Necessary and sufficient conditions for the tail 1/r⁸ with interior 3 to bind

In the continuum in three dimensions, H = −∇² − g v(r) (ħ = 1, mass ½), with v(r) = 3 for r < 1 and v(r) = 1/r⁸ beyond. For angular momenta ℓ = 0, 1, 2, 3, 6, 7 and 15, bound the coupling at which the first bound state appears.

Bounds and their coefficients are rounded outwards (lower bounds down, sufficient couplings up). The table of lower bounds and the errors come from the printed numbers.

With t = ln r and λ = ℓ + ½, a sector binds exactly when some w(t), which stands for √r times the radial function, has ∫(w′² + λ²w²) dt < g∫q w² dt, where q = r²v. Hölder's inequality and the sharp Sobolev inequality on the line then require g^p I(p) ≥ C(2λ)^(2p−1), with I(p) = ∫q^p dt and C = p^p Γ(p)²/((p − 1)^(p−1) Γ(2p)) (Glaser–Martin–Grosse–Thirring). p = 1 is Bargmann's condition.

I(1) = ∫₀¹ 3r dr + ∫₁^∞ dr/r⁷ = 3/2 + 1/6 = 5/3 ≈ 1.66667, so g ≥ 6λ/5
I(5/4) ≈ 1.71262, so g ≥ 1.6766λ^(6/5)
I(3/2) ≈ 1.84316, so g ≥ 1.6987λ^(4/3)
I(2) = ∫₀¹ 9r³ dr + ∫₁^∞ dr/r¹³ = 9/4 + 1/12 = 7/3 ≈ 2.33333, so g ≥ 1.5118λ^(3/2)
I(3) = ∫₀¹ 27r⁵ dr + ∫₁^∞ dr/r¹⁹ = 9/2 + 1/18 = 41/9 ≈ 4.55556, so g ≥ 1.1648λ^(5/3)
I(4) = ∫₀¹ 81r⁷ dr + ∫₁^∞ dr/r²⁵ = 81/8 + 1/24 = 61/6 ≈ 10.1667, so g ≥ 0.96093λ^(7/4)
I(6) = ∫₀¹ 729r¹¹ dr + ∫₁^∞ dr/r³⁷ = 243/4 + 1/36 = 547/9 ≈ 60.7778, so g ≥ 0.75244λ^(11/6)
p → ∞ is Hardy's bound. q peaks at r = 1, and q ≤ 3 gives g ≥ λ²/3.

The resulting lower bounds on g are:
ℓ | p = 1 | 5/4 | 3/2 | 2 | 3 | 4 | 6 | ∞
0 | 0.600 | 0.729 | 0.674 | 0.534 | 0.366 | 0.285 | 0.211 | 0.0833
1 | 1.80 | 2.72 | 2.91 | 2.77 | 2.28 | 1.95 | 1.58 | 0.750
2 | 3.00 | 5.03 | 5.76 | 5.97 | 5.36 | 4.77 | 4.03 | 2.08
3 | 4.20 | 7.53 | 9.02 | 9.89 | 9.39 | 8.60 | 7.48 | 4.08
6 | 7.80 | 15.8 | 20.6 | 25.0 | 26.3 | 25.4 | 23.2 | 14.0
7 | 9.00 | 18.8 | 24.9 | 31.0 | 33.4 | 32.6 | 30.2 | 18.7
15 | 18.6 | 44.9 | 65.6 | 92.2 | 112 | 116.3 | 114.4 | 80.0

As v never rises, the s wave also needs √g ∫√v dr ≥ π/2 (Calogero–Cohn), and ∫√v dr ≈ 2.06538 gives g ≥ 0.578. Martin's s-wave condition is g² ∫v dr ∫r²v dr ≥ 1. Here ∫v dr = 3 + 1/7 = 22/7 ≈ 3.14286 and ∫r²v dr = 1 + 1/5 = 6/5 = 1.2, so g ≥ 0.514.

Any trial w gives a sufficient coupling, the left side's integral over the right's. Calogero's has a kink at r = R, and the Sobolev optimizers are smooth.
ℓ = 0: √min(r/R, R/r) with R = 0.79 gives 1/1.2347, or 0.810. √sech(ln(r/0.7)) gives (3π/8)/1.52282, or 0.774.
ℓ = 1: min(r/R, R/r)^(3/2) with R = 0.83 gives 3/0.82821, or 3.63. √sech(3 ln(r/0.78)) gives (9π/8)/1.15050, or 3.072.
ℓ = 2: min(r/R, R/r)^(5/2) with R = 0.86 gives 5/0.62891, or 7.96. sech(5 ln(r/0.8)/2) gives (20/3)/1.04709, or 6.367.
ℓ = 3: min(r/R, R/r)^(7/2) with R = 0.87 gives 7/0.50911, or 13.8. sech(7 ln(r/0.82)/2) gives (28/3)/0.883027, or 10.57.
ℓ = 6: min(r/R, R/r)^(13/2) with R = 0.91 gives 13/0.32688, or 39.8. sech²(13 ln(r/0.85)/4) gives (104/5)/0.734499, or 28.32.
ℓ = 7: min(r/R, R/r)^(15/2) with R = 0.91 gives 15/0.29273, or 51.3. sech²(15 ln(r/0.86)/4) gives 24/0.669426, or 35.86.
ℓ = 15: min(r/R, R/r)^(31/2) with R = 0.95 gives 31/0.15982, or 194. sech³(31 ln(r/0.9)/6) gives (1984/35)/0.454624, or 124.7.

A validated node count gives the true thresholds, and relative errors are measured from the middle of its interval. The table has them for the better upper bound and for the best finite p above. Its last columns share out the latter's loss, unless that is negligible, between the two inequalities, in the true state (uncertified).
ℓ | between | upper bound's error | p | its error | Hölder's share | Sobolev's
0 | 0.7489 and 0.7490 | 3.3% | 5/4 | 2.7% | 87% | 13%
1 | 3.0462 and 3.0463 | 0.85% | 3/2 | 4.5% | 84% | 16%
2 | 6.3038 and 6.3039 | 1.0% | 2 | 5.3% | 86% | 14%
3 | 10.458 and 10.459 | 1.1% | 2 | 5.4% | 84% | 16%
6 | 27.995 and 27.996 | 1.2% | 3 | 6.1% | 86% | 14%
7 | 35.470 and 35.471 | 1.1% | 3 | 5.8% | 85% | 15%
15 | 123.23 and 123.24 | 1.2% | 4 | 5.6% | 84% | 16%